Bose–Hubbard model on the rhombic chain at filling 2

Each site of the infinite rhombic chain (each hub A is linked to the next through two B sites in parallel) holds any number of bosons, n = b†b. An A site (1/3 of all) has 4 neighbours, and a B site has 2 neighbours.
H = −Σ_⟨ij⟩ K_ij + Σ u_i, with K_ij = b_i†b_j + h.c. and u = 5n(n − 1), to which B sites add −3n.
Bound e, the lowest energy per site at mean density ⟨n⟩ = 2.

Bounds and percentage ranges are rounded outwards (lower ends down, upper ends up). Gaps and other percentages come from the printed numbers.

Anderson's bound writes H as a sum of overlapping cluster Hamiltonians h, each at least its lowest level. A chemical potential handles the density: replacing u by v = u − 9n shifts e by −18. Each h conserves N = Σ n, so small N can be diagonalized (levels at or near the minimum are rounded down, to certified floors). For the tail of large N, h is bounded by a sum of one-site floors, since ±K_ij ≤ n_i + n_j.
A bond, from A to B, has h = −K₁₂ + ¼v₁ + ½v₂. On |0, 4⟩, |1, 3⟩, |2, 2⟩, |3, 1⟩, |4, 0⟩ it is [6, −2, 0, 0, 0; −2, −21/4, −√6, 0, 0; 0, −√6, −9, −√6, 0; 0, 0, −√6, −21/4, −2; 0, 0, 0, −2, 6]. For N = 0…5 the lowest levels are 0, −6.25, −9.367, −11.052, −11.1266, −9.457. For whole n the floor is 1.25n² − 4.5n ≥ 3n − 11.25 on A and 2.5n² − 9.5n ≥ 3n − 15 on B, so h ≥ 3N − 26.25, which is at least −8.25 from N = 6 on. So e ≥ 18 + 4/3 × (−11.1266) ≥ 3.164.

For the star of bonds around an A site, let h be u − 12.32n at the centre, plus the mean of 2u − 24.64n − 4K over its 4 neighbours. For N = 0…15 the lowest levels are 0, −13.061, −22.106, −30.512, −38.367, −45.561, −51.069, −55.266, −58.574, −61.031, −62.428, −62.427, −61.325, −59.252, −56.164, −51.885. For whole n the floor is 5n² − 21.32n ≥ 6n − 36.96 on the centre and 2.5n² − 11.16n ≥ 6n − 28.98 on each of 4 tips, so h ≥ 6N − 152.88, which is at least −56.88 from N = 16 on. The stars add up to H with u replaced by u − 12.32n, so e ≥ 24.64 + 1/3 × (−62.428) ≥ 3.830.

Trial states bound e from above. The best Gutzwiller product of one-site states that was found has probabilities P(0), P(1), … ≈ 0.012, 0.270, 0.554, 0.153, 0.011, <0.001, … with |⟨b⟩| = 1.19 on A, and 0.001, 0.129, 0.686, 0.177, 0.007, <0.001, … with |⟨b⟩| = 1.11 on B. From its unrounded amplitudes, on-site energy 7.8714 and hopping −3.5246 give e ≤ 4.347. Products of clusters of 2 and 1 sites, holding 1/4 of the bonds, give 4.299. Matrix-product states of bond dimension 2, 4, 8 and 12 give 4.150, 4.079, 4.062 and 4.059.

In the table, a cluster's bonds first have equal weights within a class, each with its share of its ends. Then each u, n and bond gets its own weight. The chemical potential is optimized for every entry. Sectors up to the listed N (lower for a row's smaller clusters) are certified one by one, on symmetric states, which hold the lowest level by Perron–Frobenius. A double star is a bond and every bond that touches it. 'With all neighbours' adds every adjacent site, and all bonds among them. An asterisk means that the tail's floor is reached, so a higher N could do better. Gaps from the reweighted bounds to 4.059 are relative to T = 3.65, the size of the hopping energy in the matrix-product state.
clusters | sites | N ≤ | states in the largest sector | e ≥ (equal) | e ≥ (reweighted) | gap | seconds
bonds | 2 | 24 | 25 | 3.164 | 3.164 | 25% | 0.09
4-rings | 4 | 12 | 140 | 3.767 | 3.767 | 8.0% | 0.1
stars | 5, 3 | 15 | 295 | 3.749 | 3.830 | 6.3% | 0.5
double stars | 6 | 28 | 49686 | 3.859 | 3.913* | 4.0% | 39
bonds with all neighbours | 6 | 22 | 24388 | 3.877 | 3.916* | 3.9% | 11

For the bonds with all neighbours, leaving the weights of n, of u or of the bonds unoptimized gives 3.887, 3.881 or 3.885. With all weights free, also making equivalent sites agree on every P(n) up to n = 5 adds nothing visible. Thus 3.916 ≤ e ≤ 4.059, and the Gutzwiller bound is too high by 7.8% to 12% of T.

With the hopping scaled by s, using reweighted stars:
s | e ≥ | Gutzwiller e ≤ | its largest |⟨b⟩|
1/4 | 5.870 | 6.000 | 0
1/2 | 5.427 | 5.800 | 0.94
3/4 | 4.714 | 5.167 | 1.12
5/4 | 2.841 | 3.421 | 1.24
3/2 | 1.785 | 2.423 | 1.27
2 | −0.455 | 0.287 | 1.32
As e is concave in s, the true hopping energy at s = 1 is at least (−0.455 − 4.059)/1 = −4.514 and at most (4.059 − 5.427)/0.5 = −2.736.